# Squares built from the electrons' equations of motion: one C–H σ bond and one C–N π bond of the anion CC1=N[CH-]1

The anion C₃H₄N⁻ (SMILES CC1=N[CH-]1, with its heavy atoms numbered from the left). Bond lengths in Å: C2–N 1.27; C1–H7 1.09. We keep 4 electrons in 4 atom-centred combinations of RHF/cc-pVDZ orbitals, and freeze the other 26. They are 1 = sp(C1→H7), 2 = s(H7), 3 = p(C2), 4 = p(N). Only the Coulomb integrals (pp|qq) are kept, and the mean field of the others is included in h.

H = Σ h_pq E_pq + ½ Σ (pq|rs) (E_pq E_rs − δ_qr E_ps), where E_pq = a†_p↑ a_q↑ + a†_p↓ a_q↓. It is defined by these rounded integrals, in units of 10 millihartree, with h_pq = h_qp and (pq|rs) = (qp|rs) = (rs|pq). Any others are zero.
h11 = −127, h22 = −109, h33 = −99, h44 = −98, h12 = −39, h13 = −10, h14 = 1, h23 = 1, h24 = 1, h34 = −17
(11|11) = 79, (11|22) = 49, (11|33) = 30, (11|44) = 19, (22|22) = 80, (22|33) = 23, (22|44) = 16, (33|33) = 63, (33|44) = 36, (44|44) = 69

Proved bounds are rounded outwards, and the gaps between them come from the printed numbers. Means, estimates and other approximate numbers below are rounded one at a time, so a list of them can miss its exact total in the last digit, and one that shows as zero may just be small. The bounds and gains that are used to compare choices come from unrounded coefficients, so a proof with rounded ones can differ from them. Choices that are combined are tuned again together, so their gains do not simply add.

The aim is to bound the lowest energy E of 4 electrons from below, with one pair of squares for each spin orbital. Write a1 = a_1↑, s1↓ = 2 a†_1↓ a_1↓ − 1, z1 = E_11 − 1, T12 = E_12 + E_21 and |A|² = A†A. In these terms,
H = −260 + 10.5 z1 + 19 z2 + 21.5 z3 + 7.5 z4 − 39 T12 − 10 T13 + T14 + T23 + T24 − 17 T34 + 39.5 z1² + 40 z2² + 31.5 z3² + 34.5 z4² + 49 z1 z2 + 30 z1 z3 + 19 z1 z4 + 23 z2 z3 + 16 z2 z4 + 36 z3 z4

## A trial state

For an upper bound use a Gutzwiller state ψ. Start from the determinant with these molecular orbitals, given as unnormalized combinations of orbitals 1 to 4:
two electrons in each of (20, 20, 2, −1) and (1, −1, 11, 20)
Expand it in occupations of the original orbitals, and multiply each term by g_p for every doubly occupied p, with g = (0.95, 0.75, 0.9, 0.5).
Summing exactly over its determinants gives, after rounding,
⟨z⟩ ≈ (0.09, −0.09, −0.19, 0.19), with the variances (0.42, 0.41, 0.32, 0.31)
⟨T12⟩ ≈ 1.94, ⟨T13⟩ ≈ 0.29, ⟨T14⟩ ≈ 0.02, ⟨T23⟩ ≈ 0.00, ⟨T24⟩ ≈ −0.28, ⟨T34⟩ ≈ 1.81
and E ≤ −349.27.

## The squares

The commutator [a_p, H] is a sum of hops h_pq a_q, plus a_p times the potential of the other electrons. Take an operator of that form, with adjustable coefficients:
B_p = (φ_p + Δ_p s_p↓) a_p + Σ f_pq a_q, with φ_p = v_p + Σ Λ_pq z_q, and both sums over q ≠ p.
If B_p were exactly [a_p, H − μN], and removing an electron from p and adding one to it each cost a sharp energy w, measured from the chemical potential μ, then w a_p + B_p and w a_p† − B_p† would both annihilate the ground state. Scaling w and B_p together only changes the weight of their squares, so our w needn't be that energy. So let G_p be (|w a_p + B_p|² + |w a_p† − B_p†|²)/4w, plus the same with the spins exchanged. Its terms with six fermion operators cancel, and expanding gives
G_p = w/2 + ½ Σ f_pq (1 − Λ_pq/2w) T_pq + Δ_p (2 z_p² − 1) + (1 + Δ_p/w) φ_p z_p + (Σ f_pq² + Δ_p² + φ_p²)/2w ≥ 0.
We allow an f_pq only where h_pq isn't zero. Then f_pq + f_qp ≈ 2 h_pq would pay for a whole hop, though it is usually best to pay for only part. Each Δ_p takes 2 Δ_p z_p² out of the repulsion, and the constant is least when w² ≈ Σ f_pq² + Δ_p² + v_p². Whatever hopping is left over can still be bounded by filling levels, and whatever repulsion is left over can be dropped, so long as it stays positive.

## Using only each orbital's own repulsion

Begin with every Λ = 0. For charges that add up to zero, the repulsion is at least about 13.2 Σ z², so equal Δ could be at most about 6.6. Tuning all the coefficients numerically, and keeping the best of five attempts after rounding, gives
w1 = 49.9, B1 = (−5.3 + 9 s1↓) a1 − 47.6 a2 − 11.2 a3 + 0.5 a4
w2 = 19.8, B2 = (1.9 + 5.1 s2↓) a2 − 18.9 a1 − 0.4 a3 + 2.7 a4
w3 = 1.9, B3 = (0.5 + 0.7 s3↓) a3 − 0.4 a1 − 1.6 a4
w4 = 32.1, B4 = (−8.2 + 13.2 s4↓) a4 + 0.3 a1 + 4.4 a2 − 28.4 a3

Expanded and rounded, without the terms that round to zero, these give
G1 ≈ 41 − 6.3 z1 − 23.8 T12 − 5.6 T13 + 0.3 T14 + 18 z1²
G2 ≈ 14.8 + 2.4 z2 − 9.5 T12 − 0.2 T23 + 1.4 T24 + 10.2 z2²
G3 ≈ 1.2 + 0.7 z3 − 0.2 T13 − 0.8 T34 + 1.4 z3²
G4 ≈ 19.5 − 11.6 z4 + 0.2 T14 + 2.2 T24 − 14.2 T34 + 26.4 z4²

What the unrounded G leave is
H − Σ G ≈ −336.4 + 16.8 z1 + 16.6 z2 + 20.8 z3 + 19.1 z4 − 5.8 T12 − 4.2 T13 + 0.6 T14 + 1.2 T23 − 2.6 T24 − 2 T34 + 21.5 z1² + 29.8 z2² + 30.1 z3² + 8.1 z4² + 49 z1 z2 + 30 z1 z3 + 19 z1 z4 + 23 z2 z3 + 16 z2 z4 + 36 z3 z4
Exact elimination shows that its quadratic part W(z), before rounding, is nonnegative for charges that add up to zero, so we can drop the square W(z − m), with the tuned centre m = (0.06, −0.02, −0.1, 0.06), which has the same sum as z. With the unrounded coefficients, that leaves a constant of at least −405.54 and a matrix of terms in the E_pq whose eigenvalues, rounded down, are 9.88, 16.68, 16.71 and 25.78. Filling the lowest gives E ≥ −405.54 + 2·9.88 + 2·16.68 = −352.42.

The lower bound is at most 3.15 below the upper bound. Evaluating each nonnegative part in ψ shows where that slack lies.

| part | slack |
| --- | --- |
| G1 | 0.23 |
| G2 | 0.12 |
| G3 | 0.02 |
| G4 | 0.23 |
| the dropped square W(z − m) | 2.11 |
| the one-electron part, above its minimum | 0.43 |
| rounding of the total and of the rows above | 0.01 |

## Adding the other orbitals' charges

The Δ are limited by the patterns of charges on which W nearly vanishes, and it is smallest on about (−0.7, 0.3, −0.6, 1.0). These squares make each charge fluctuate, but say nothing about how different charges are correlated, so the bound acts as if they fluctuated together in the cheapest way. A term Λ_pq lets G_p limit the covariance of z_p and z_q, so it should help most where the covariance that the bound assumes is furthest from that in ψ. The table has every pair. The last column is the gain from allowing that pair's two Λ (computed, allowing several squares for each orbital, and not proved).

| pair | covariance that the bound assumes | in ψ | gain |
| --- | --- | --- | --- |
| 1–2 | −0.39 | −0.40 | 0.45 |
| 1–3 | −0.34 | −0.01 | 1.21 |
| 1–4 | 0.32 | 0.00 | 1.21 |
| 2–3 | 0.33 | 0.00 | 1.24 |
| 2–4 | −0.31 | −0.01 | 1.14 |
| 3–4 | −0.29 | −0.31 | 0.32 |

A pair can help with others though not alone, so we start from all those in the table, and leave out each in turn, smallest gain first, if 90% of their combined gain remains. With several squares still allowed, all the pairs in the table would together gain about 1.82, and 1–3 and 1–4 alone give 1.64 of that. With nothing rounded and no margin left for rounding, the whole table would raise the bound from about −352.21 to −350.39 (computed, not proved). Tuning again as before, with just one G for each orbital, gives
w1 = 77, B1 = (−7.4 + 14.8 s1↓ + 27.9 z3 + 25.9 z4) a1 − 73 a2 − 16 a3 + 0.5 a4
w2 = 1, B2 = (0.1 + 0.3 s2↓) a2 − 0.9 a1 + 0.2 a4
w3 = 14.7, B3 = (3.9 + 5.4 s3↓ + 0.4 z1) a3 − 3.7 a1 − 0.3 a2 − 12.8 a4
w4 = 22.4, B4 = (−5.7 + 9.4 s4↓ − 0.8 z1) a4 + 0.2 a1 + 3.7 a2 − 19.6 a3

Expanded and rounded, without the terms that round to zero, these give
G1 ≈ 61.7 − 8.8 z1 − 2.7 z3 − 2.5 z4 − 36.5 T12 − 6.6 T13 + 0.2 T14 + 29.6 z1² + 5.1 z3² + 4.4 z4² + 33.3 z1 z3 + 30.9 z1 z4 + 9.4 z3 z4
G2 ≈ 0.7 + 0.1 z2 − 0.5 T12 + 0.1 T24 + 0.6 z2²
G3 ≈ 9.5 + 0.1 z1 + 5.3 z3 − 1.8 T13 − 0.2 T23 − 6.4 T34 + 10.8 z3² + 0.5 z1 z3
G4 ≈ 13.4 + 0.2 z1 − 8.1 z4 + 0.1 T14 + 1.9 T24 − 9.8 T34 + 18.8 z4² − 1.1 z1 z4

What the unrounded G leave is
H − Σ G ≈ −345.3 + 19 z1 + 18.9 z2 + 18.8 z3 + 18.1 z4 − 2.1 T12 − 1.6 T13 + 0.7 T14 + 1.2 T23 − T24 − 0.8 T34 + 9.9 z1² + 39.4 z2² + 15.6 z3² + 11.3 z4² + 49 z1 z2 − 3.8 z1 z3 − 10.7 z1 z4 + 23 z2 z3 + 16 z2 z4 + 26.6 z3 z4
Exact elimination shows that its quadratic part W(z), before rounding, is nonnegative for charges that add up to zero, so we can drop the square W(z − m), with the tuned centre m = (0.04, −0.03, −0.16, 0.15), which has the same sum as z. With the unrounded coefficients, that leaves a constant of at least −413.14 and a matrix of terms in the E_pq whose eigenvalues, rounded down, are 15.03, 15.93, 15.99 and 20.86. Filling the lowest gives E ≥ −413.14 + 2·15.03 + 2·15.93 = −351.22.

The lower bound is at most 1.95 below the upper bound. Evaluating each nonnegative part in ψ shows where that slack lies.

| part | slack |
| --- | --- |
| G1 | 0.43 |
| G2 | 0.01 |
| G3 | 0.22 |
| G4 | 0.20 |
| the dropped square W(z − m) | 0.91 |
| the one-electron part, above its minimum | 0.18 |

## Result

So −351.22 ≤ E ≤ −349.27 is proved for this Hamiltonian. The window is 1.95 wide (about 20 millihartree). Diagonalizing in floating point gives E ≈ −349.38, which isn't part of the proof.

# The same method for one C–H σ bond and one C–N π bond of the anion CC1=N[CH-]1 with its C1–H7 bond stretched to 1.55 Å

The anion C₃H₄N⁻ (SMILES CC1=N[CH-]1, with its heavy atoms numbered from the left), with its C1–H7 bond stretched from 1.09 to 1.55 Å. Bond lengths in Å: C2–N 1.27. We keep 4 electrons in 4 atom-centred combinations of RHF/cc-pVDZ orbitals, and freeze the other 26. They are 1 = sp(C1→H7), 2 = s(H7), 3 = p(C2), 4 = p(N). Only the Coulomb integrals (pp|qq) are kept, and the mean field of the others is included in h.

H = Σ h_pq E_pq + ½ Σ (pq|rs) (E_pq E_rs − δ_qr E_ps), where E_pq = a†_p↑ a_q↑ + a†_p↓ a_q↓. It is defined by these rounded integrals, in units of 10 millihartree, with h_pq = h_qp and (pq|rs) = (qp|rs) = (rs|pq). Any others are zero.
h11 = −113, h22 = −104, h33 = −97, h44 = −96, h12 = −20, h13 = −10, h14 = 1, h24 = 1, h34 = −17
(11|11) = 70, (11|22) = 38, (11|33) = 30, (11|44) = 19, (22|22) = 70, (22|33) = 20, (22|44) = 15, (33|33) = 63, (33|44) = 36, (44|44) = 70

The aim is to bound the lowest energy E of 4 electrons from below, with one pair of squares for each spin orbital. Write a1 = a_1↑, s1↓ = 2 a†_1↓ a_1↓ − 1, z1 = E_11 − 1, T12 = E_12 + E_21 and |A|² = A†A. In these terms,
H = −252 + 9 z1 + 4 z2 + 20.5 z3 + 9 z4 − 20 T12 − 10 T13 + T14 + T24 − 17 T34 + 35 z1² + 35 z2² + 31.5 z3² + 35 z4² + 38 z1 z2 + 30 z1 z3 + 19 z1 z4 + 20 z2 z3 + 15 z2 z4 + 36 z3 z4

## A trial state

For an upper bound use a Gutzwiller state ψ. Start from the determinant with these molecular orbitals, given as unnormalized combinations of orbitals 1 to 4:
two electrons in each of (37, 50, 5, −2) and (4, −4, 29, 50)
Expand it in occupations of the original orbitals, and multiply each term by g_p for every doubly occupied p, with g = (0.9, 0.55, 0.9, 0.45).
Summing exactly over its determinants gives, after rounding,
⟨z⟩ ≈ (−0.04, 0.05, −0.12, 0.11), with the variances (0.34, 0.33, 0.30, 0.29)
⟨T12⟩ ≈ 1.85, ⟨T13⟩ ≈ 0.38, ⟨T14⟩ ≈ 0.08, ⟨T24⟩ ≈ −0.34, ⟨T34⟩ ≈ 1.77
and E ≤ −303.91.

## Using only each orbital's own repulsion

Begin with every Λ = 0. For charges that add up to zero, the repulsion is at least about 12.88 Σ z², so equal Δ could be at most about 6.4. Tuning all the coefficients numerically, and keeping the best of five attempts after rounding, gives
w1 = 7.4, B1 = (2.5 s1↓) a1 − 6.5 a2 − 2.5 a3 + 0.1 a4
w2 = 27.9, B2 = (−2.9 + 12.3 s2↓) a2 − 24.5 a1 + 5 a4
w3 = 20.9, B3 = (5.3 + 7.9 s3↓) a3 − 7.2 a1 − 17.6 a4
w4 = 10.6, B4 = (−1.7 + 5.3 s4↓) a4 + 0.1 a1 + 1.9 a2 − 8.9 a3

Expanded and rounded, without the terms that round to zero, these give
G1 ≈ 4.9 − 3.3 T12 − 1.3 T13 + 0.1 T14 + 5 z1²
G2 ≈ 15.7 − 4.2 z2 − 12.3 T12 + 2.5 T24 + 24.6 z2²
G3 ≈ 13.4 + 7.3 z3 − 3.6 T13 − 8.8 T34 + 15.8 z3²
G4 ≈ 5.4 − 2.6 z4 + 0.1 T14 + T24 − 4.5 T34 + 10.6 z4²

What the unrounded G leave is
H − Σ G ≈ −291.4 + 9 z1 + 8.2 z2 + 13.2 z3 + 11.6 z4 − 4.5 T12 − 5.2 T13 + 0.9 T14 − 2.5 T24 − 3.8 T34 + 30 z1² + 10.4 z2² + 15.7 z3² + 24.4 z4² + 38 z1 z2 + 30 z1 z3 + 19 z1 z4 + 20 z2 z3 + 15 z2 z4 + 36 z3 z4
Exact elimination shows that its quadratic part W(z), before rounding, is nonnegative for charges that add up to zero, so we can drop the square W(z − m), with the tuned centre m = (0.25, −0.13, −0.47, 0.35), which has the same sum as z. With the unrounded coefficients, that leaves a constant of at least −344.27 and a matrix of terms in the E_pq whose eigenvalues, rounded down, are 4.85, 12.86, 12.86 and 22.29. Filling the lowest gives E ≥ −344.27 + 2·4.85 + 2·12.86 = −308.85.

The lower bound is at most 4.94 below the upper bound.

| part | slack |
| --- | --- |
| G1 | 0.14 |
| G2 | 0.29 |
| G3 | 0.55 |
| G4 | 0.11 |
| the dropped square W(z − m) | 2.63 |
| the one-electron part, above its minimum | 1.22 |

## Adding the other orbitals' charges

The Δ are limited by the patterns of charges on which W nearly vanishes, and it is smallest on about (−0.5, 0.2, 1.0, −0.7). The table has every pair. The last column is the gain from allowing that pair's two Λ (computed, allowing several squares for each orbital, and not proved).

| pair | covariance that the bound assumes | in ψ | gain |
| --- | --- | --- | --- |
| 1–2 | −0.30 | −0.32 | 0.64 |
| 1–3 | −0.32 | −0.02 | 1.55 |
| 1–4 | 0.29 | 0.00 | 1.63 |
| 2–3 | 0.29 | −0.01 | 1.62 |
| 2–4 | −0.26 | −0.01 | 1.44 |
| 3–4 | −0.27 | −0.28 | 0.64 |

A pair can help with others though not alone, so we start from all those in the table, and leave out each in turn, smallest gain first, if 90% of their combined gain remains. With several squares still allowed, all the pairs in the table would together gain about 2.34, and 1–4 and 2–4 alone give 2.13 of that. Tuning again as before, with just one G for each orbital, gives
w1 = 15, B1 = (0.1 + 5.4 s1↓ − 2.3 z4) a1 − 13.1 a2 − 4.8 a3 + 0.3 a4
w2 = 22.5, B2 = (−2.9 + 10.4 s2↓ + 1.9 z4) a2 − 19.7 a1 + 2.8 a4
w3 = 22.7, B3 = (6.4 + 9.3 s3↓) a3 − 7.3 a1 − 19 a4
w4 = 11, B4 = (−0.7 + 5.6 s4↓ − 12.1 z1 − 12.1 z2) a4 + 0.3 a1 + 2.2 a2 − 9.2 a3

Expanded and rounded, without the terms that round to zero, these give
G1 ≈ 9.6 + 0.1 z1 − 6.6 T12 − 2.4 T13 + 0.2 T14 + 10.8 z1² + 0.2 z4² − 3.1 z1 z4
G2 ≈ 12.2 − 4.2 z2 − 0.2 z4 − 9.9 T12 + 1.3 T24 + 20.8 z2² + 0.1 z4² + 2.8 z2 z4
G3 ≈ 14 + 9 z3 − 3.7 T13 − 9.5 T34 + 18.6 z3²
G4 ≈ 5.4 + 0.8 z1 + 0.8 z2 − 1.1 z4 + 0.2 T14 + 1.7 T24 − 4.6 T34 + 6.7 z1² + 6.7 z2² + 11.2 z4² + 13.3 z1 z2 − 18.3 z1 z4 − 18.3 z2 z4

What the unrounded G leave is
H − Σ G ≈ −293.2 + 8.1 z1 + 7.5 z2 + 11.5 z3 + 10.3 z4 − 3.6 T12 − 4 T13 + 0.6 T14 − 2 T24 − 2.9 T34 + 17.5 z1² + 7.5 z2² + 12.9 z3² + 23.5 z4² + 24.7 z1 z2 + 30 z1 z3 + 40.4 z1 z4 + 20 z2 z3 + 30.5 z2 z4 + 36 z3 z4
Exact elimination shows that its quadratic part W(z), before rounding, is nonnegative for charges that add up to zero, so we can drop the square W(z − m), with the tuned centre m = (0.14, 0.07, −0.31, 0.1), which has the same sum as z. With the unrounded coefficients, that leaves a constant of at least −335.87 and a matrix of terms in the E_pq whose eigenvalues, rounded down, are 4.05, 10.45, 10.45 and 17.67. Filling the lowest gives E ≥ −335.87 + 2·4.05 + 2·10.45 = −306.87.

The lower bound is at most 2.96 below the upper bound.

| part | slack |
| --- | --- |
| G1 | 0.35 |
| G2 | 0.35 |
| G3 | 0.59 |
| G4 | 0.47 |
| the dropped square W(z − m) | 0.29 |
| the one-electron part, above its minimum | 0.92 |
| rounding of the total and of the rows above | −0.01 |

## Result

So −306.87 ≤ E ≤ −303.91 is proved for this Hamiltonian. The window is 2.96 wide (about 30 millihartree). Diagonalizing in floating point gives E ≈ −304.03, which isn't part of the proof.

# The same method for 4 electrons in 4 orbitals of the anion CC1=N[CH-]1 with its C1–H7 bond stretched to 2.75 Å

The anion C₃H₄N⁻ (SMILES CC1=N[CH-]1, with its heavy atoms numbered from the left), with its C1–H7 bond stretched from 1.09 to 2.75 Å. Bond lengths in Å: C1–C2 1.50; C2–N 1.27. We keep 4 electrons in 4 atom-centred combinations of RHF/cc-pVDZ orbitals, and freeze the other 26. They are 1 = p(C1→H7), 2 = s(H7), 3 = p(C2), 4 = p(N). Only the Coulomb integrals (pp|qq) are kept, and the mean field of the others is included in h.

H = Σ h_pq E_pq + ½ Σ (pq|rs) (E_pq E_rs − δ_qr E_ps), where E_pq = a†_p↑ a_q↑ + a†_p↓ a_q↓. It is defined by these rounded integrals, in units of 10 millihartree, with h_pq = h_qp and (pq|rs) = (qp|rs) = (rs|pq). Any others are zero.
h11 = −89, h22 = −83, h33 = −94, h44 = −90, h12 = −6, h13 = −14, h14 = −1, h23 = 2, h24 = 2, h34 = −17
(11|11) = 54, (11|22) = 22, (11|33) = 30, (11|44) = 20, (22|22) = 54, (22|33) = 15, (22|44) = 12, (33|33) = 64, (33|44) = 37, (44|44) = 71

The aim is to bound the lowest energy E of 4 electrons from below, with one pair of squares for each spin orbital. Write a1 = a_1↑, s1↓ = 2 a†_1↓ a_1↓ − 1, z1 = E_11 − 1, T12 = E_12 + E_21 and |A|² = A†A. In these terms,
H = −220 + 10 z1 − 7 z2 + 20 z3 + 14.5 z4 − 6 T12 − 14 T13 − T14 + 2 T23 + 2 T24 − 17 T34 + 27 z1² + 27 z2² + 32 z3² + 35.5 z4² + 22 z1 z2 + 30 z1 z3 + 20 z1 z4 + 15 z2 z3 + 12 z2 z4 + 37 z3 z4

## A trial state

For an upper bound use a Gutzwiller state ψ. Start from the determinant with these molecular orbitals, given as unnormalized combinations of orbitals 1 to 4:
two electrons in each of (15, 50, 0, −7) and (27, −1, 39, 50)
Expand it in occupations of the original orbitals, and multiply each term by g_p for every doubly occupied p, with g = (0.7, 0.2, 0.9, 0.45).
Summing exactly over its determinants gives, after rounding,
⟨z⟩ ≈ (−0.03, 0.16, −0.09, −0.05), with the variances (0.26, 0.18, 0.35, 0.29)
⟨T12⟩ ≈ 1.26, ⟨T13⟩ ≈ 0.90, ⟨T14⟩ ≈ 0.30, ⟨T23⟩ ≈ −0.17, ⟨T24⟩ ≈ −0.63, ⟨T34⟩ ≈ 1.60
and E ≤ −254.40.

## Using only each orbital's own repulsion

Begin with every Λ = 0. For charges that add up to zero, the repulsion is at least about 11.8 Σ z², so equal Δ could be at most about 5.9. Tuning all the coefficients numerically, and keeping the best of five attempts after rounding, gives
w1 = 14.2, B1 = (1.8 + 7.4 s1↓) a1 − 7.5 a2 − 8.9 a3 − 3 a4
w2 = 5, B2 = (−2.6 + 4 s2↓) a2 − 2.7 a1 + 0.3 a3 + 1.2 a4
w3 = 17.2, B3 = (2.5 + 3.3 s3↓) a3 − 10.8 a1 + 1.1 a2 − 12.7 a4
w4 = 18.6, B4 = (2.4 + 10.9 s4↓) a4 − 3.9 a1 + 4.4 a2 − 13.8 a3

Expanded and rounded, without the terms that round to zero, these give
G1 ≈ 6.8 + 2.7 z1 − 3.8 T12 − 4.5 T13 − 1.5 T14 + 14.8 z1²
G2 ≈ 1.7 − 4.7 z2 − 1.4 T12 + 0.2 T23 + 0.6 T24 + 8 z2²
G3 ≈ 13.9 + 3 z3 − 5.4 T13 + 0.6 T23 − 6.4 T34 + 6.6 z3²
G4 ≈ 7.8 + 3.8 z4 − 2 T14 + 2.2 T24 − 6.9 T34 + 21.8 z4²

What the unrounded G leave is
H − Σ G ≈ −250.2 + 7.3 z1 − 2.3 z2 + 17 z3 + 10.7 z4 − 0.9 T12 − 4.2 T13 + 2.5 T14 + 1.3 T23 − 0.8 T24 − 3.8 T34 + 12.2 z1² + 19 z2² + 25.4 z3² + 13.7 z4² + 22 z1 z2 + 30 z1 z3 + 20 z1 z4 + 15 z2 z3 + 12 z2 z4 + 37 z3 z4
Exact elimination shows that its quadratic part W(z), before rounding, is nonnegative for charges that add up to zero, so we can drop the square W(z − m), with the tuned centre m = (−0.08, 0.28, −0.12, −0.08), which has the same sum as z. With the unrounded coefficients, that leaves a constant of at least −277.38 and a matrix of terms in the E_pq whose eigenvalues, rounded down, are 3.47, 3.54, 3.59 and 15.04. Filling the lowest gives E ≥ −277.38 + 2·3.47 + 2·3.54 = −263.36.

The lower bound is at most 8.96 below the upper bound.

| part | slack |
| --- | --- |
| G1 | 1.47 |
| G2 | 0.43 |
| G3 | 0.93 |
| G4 | 0.93 |
| the dropped square W(z − m) | 4.08 |
| the one-electron part, above its minimum | 1.11 |
| rounding of the total and of the rows above | 0.01 |

## Adding the other orbitals' charges

The Δ are limited by the patterns of charges on which W nearly vanishes, and it is smallest on about (−0.8, 0.5, 1.0, −0.7). The table has every pair. The last column is the gain from allowing that pair's two Λ (computed, allowing several squares for each orbital, and not proved).

| pair | covariance that the bound assumes | in ψ | gain |
| --- | --- | --- | --- |
| 1–2 | −0.15 | −0.13 | 1.22 |
| 1–3 | −0.30 | −0.10 | 1.17 |
| 1–4 | 0.22 | −0.03 | 1.66 |
| 2–3 | 0.19 | −0.02 | 1.42 |
| 2–4 | −0.14 | −0.03 | 0.92 |
| 3–4 | −0.28 | −0.23 | 1.52 |

A pair can help with others though not alone, so we start from all those in the table, and leave out each in turn, smallest gain first, if 90% of their combined gain remains. With several squares still allowed, all the pairs in the table would together gain about 2.49, and 1–4 and 3–4 alone give 2.40 of that. Tuning again as before, with just one G for each orbital, gives
w1 = 6.9, B1 = (0.8 + 4 s1↓ − 2.6 z4) a1 − 3.5 a2 − 4.1 a3 − 1.5 a4
w2 = 14.3, B2 = (−7.9 + 11.8 s2↓) a2 − 7.2 a1 + 0.7 a3 + 2.2 a4
w3 = 30, B3 = (5.7 + 9.6 s3↓ + 4.9 z4) a3 − 18.1 a1 + 1.4 a2 − 20.2 a4
w4 = 18.9, B4 = (3 + 12.8 s4↓ − 2.1 z1 + 5.9 z3) a4 − 3.6 a1 + 3 a2 − 11.7 a3

Expanded and rounded, without the terms that round to zero, these give
G1 ≈ 2.9 + 1.3 z1 − 0.3 z4 − 1.8 T12 − 2.1 T13 − 0.9 T14 + 8 z1² + 0.5 z4² − 4.1 z1 z4
G2 ≈ 4.4 − 14.4 z2 − 3.6 T12 + 0.4 T23 + 1.1 T24 + 23.6 z2²
G3 ≈ 19.8 + 7.5 z3 + 0.9 z4 − 9.1 T13 + 0.7 T23 − 9.3 T34 + 19.2 z3² + 0.4 z4² + 6.5 z3 z4
G4 ≈ 5.4 − 0.3 z1 + 0.9 z3 + 5 z4 − 1.9 T14 + 1.5 T24 − 4.9 T34 + 0.1 z1² + 0.9 z3² + 25.6 z4² − 0.7 z1 z3 − 3.5 z1 z4 + 9.9 z3 z4

What the unrounded G leave is
H − Σ G ≈ −252.5 + 9.1 z1 + 7.4 z2 + 11.5 z3 + 8.8 z4 − 0.7 T12 − 2.9 T13 + 1.8 T14 + T23 − 0.6 T24 − 2.8 T34 + 18.9 z1² + 3.4 z2² + 11.9 z3² + 9 z4² + 22 z1 z2 + 30.7 z1 z3 + 27.6 z1 z4 + 15 z2 z3 + 12 z2 z4 + 20.6 z3 z4
Exact elimination shows that its quadratic part W(z), before rounding, is nonnegative for charges that add up to zero, so we can drop the square W(z − m), with the tuned centre m = (0.02, −0.04, −0.14, 0.16), which has the same sum as z. With the unrounded coefficients, that leaves a constant of at least −289.45 and a matrix of terms in the E_pq whose eigenvalues, rounded down, are 7.11, 7.18, 7.21 and 15.4. Filling the lowest gives E ≥ −289.45 + 2·7.11 + 2·7.18 = −260.87.

The lower bound is at most 6.47 below the upper bound.

| part | slack |
| --- | --- |
| G1 | 0.96 |
| G2 | 1.60 |
| G3 | 1.57 |
| G4 | 1.45 |
| the dropped square W(z − m) | 0.15 |
| the one-electron part, above its minimum | 0.74 |

## Result

So −260.87 ≤ E ≤ −254.40 is proved for this Hamiltonian. The window is 6.47 wide (about 65 millihartree). Diagonalizing in floating point gives E ≈ −254.79, which isn't part of the proof.